Diffusion coefficient of an exclusion process whose hops depend on four neighbours

Each site of an infinite chain is empty (0) or holds a particle (1). Strings of adjacent sites change at these rates:
001000 ⇌ 000100: 3 both ways
001001 ⇌ 000101: 1 both ways
001010 ⇌ 000110: 1 both ways
001011 ⇌ 000111: 1 both ways
011000 ⇌ 010100: 1 both ways
011001 ⇌ 010101: 1 both ways
011010 ⇌ 010110: 1 both ways
101000 ⇌ 100100: 1 both ways
101001 ⇌ 100101: 1 both ways
101010 ⇌ 100110: 1 both ways
111000 ⇌ 110100: 1 both ways
111011 ⇌ 110111: 1 both ways
In equilibrium the sites are independent, and 0, 1 have probabilities 1/2, 1/2. Particles are conserved, so there is no gap: if nothing else is conserved, hydrodynamics predicts that a wave of small wave number k relaxes at the rate Dk². Bound the Green–Kubo coefficient D.

Bounds are rounded outwards (lower ones down, upper ones up). Percentages come from the printed bounds, and the one after “at least” is rounded down.

The density is 1/2, and the particle number's variance per site is χ = 1/4. By the Varadhan–Spohn formula, Dχ is the infimum of ΣPc(d + δG)². The sum is over the forward moves, of probability P, rate c and particle displacement d, and δG is the change in any weighted count G of local patterns. G = 0 gives Dχ ≤ (1/64)(3) + (1/64) + (1/64) + (1/64) + (1/64) + (1/64) + (1/64) + (1/64) + (1/64) + (1/64) + (1/64) + (1/64) = 7/32, so D ≤ 7/8.

Upper bounds. Let N count a pattern, with * for any site. Scaling one count optimally removes b²/A, where b = ΣPc·d·δG and A = ΣPc·δG². For G = N(1**11) − N(11**1), the flux Pc splits by (d, δG) as (1, −2): 1/512, (1, −1): 11/256, (1, 0): 59/512, (1, 1): 7/128, (1, 2): 1/256. The distinct gains from a pattern of up to 5 sites that contains no 0, alone or less its mirror image:
G | b | A | D ≤
N(1**11) | 1/128 | 27/256 | 0.8727
N(1*111) | 1/256 | 1/32 | 0.8731
N(1**11) − N(11**1) | 1/64 | 31/256 | 0.8670
N(1*111) − N(111*1) | 1/128 | 15/256 | 0.8709
Together, N(1**11) − N(11**1) and N(1*111) − N(111*1) have A = [[62,17], [17,30]]/512 and b = (1/64, 1/128). The weights −A⁻¹b = (−0.109, −0.0713) remove b·A⁻¹b, and give D ≤ 0.8660.

Lower bounds. Take other reversible rates a, of either sign, on the same moves, such that forward minus backward rates in a window equal h(window less its last site) − h(window less its first). Then ΣPa·δG = 0 for every G, and Cauchy–Schwarz gives Dχ ≥ (ΣPad)²/Σ(Pa²/c).
With each rule padded to 6 sites, take a = 9 for 001000→000100, 6 for 001001→000101, 5 for 001010→000110, 3 for 001011→000111, 5 for 011000→010100, 2 for 011001→010101, 2 for 011010→010110, 6 for 101000→100100, 3 for 101001→100101, 2 for 101010→100110, 3 for 111000→110100, −2 for 111011→110111. Then h = 9[**1**] − 3[**1*1] − 4[**11*] + [**111] + 3[*1**1] + [*1*1*] − [*1*11] − 4[*11**] + [*111*] + 3[1**1*] − 3[1*1**] − [11*1*] + [111**], where brackets test a pattern. So Dχ ≥ (11/16)²/(3), and D ≥ 121/192.

Optimizing over all patterns, or all such rates, within a window:
sites | independent choices of a | D ≥ | D ≤ | seconds
2 | – | – | 0.8750 | <0.01
3 | – | – | 0.8750 | <0.01
4 | – | – | 0.8750 | <0.01
5 | – | – | 0.8659 | 0.01
6 | 2 | 0.6304 | 0.7811 | 0.2
7 | – | – | 0.7651 | 0.1
8 | 4 | 0.6361 | 0.7589 | 0.6
10 | 15 | 0.6498 | – | 1

So 0.6498 ≤ D ≤ 0.7589, a width of 14% of the upper bound. The uncorrelated estimate G = 0 is too high by at least 15%. With the same rates at other densities (a on 8 sites, G on 7):
density | bound from G = 0 | D ≥ | D ≤
1/10 | 2.309 | 2.244 | 2.286
1/4 | 1.586 | 1.443 | 1.525
3/4 | 0.5860 | 0.2718 | 0.4298
9/10 | 0.7086 | 0.6155 | 0.6502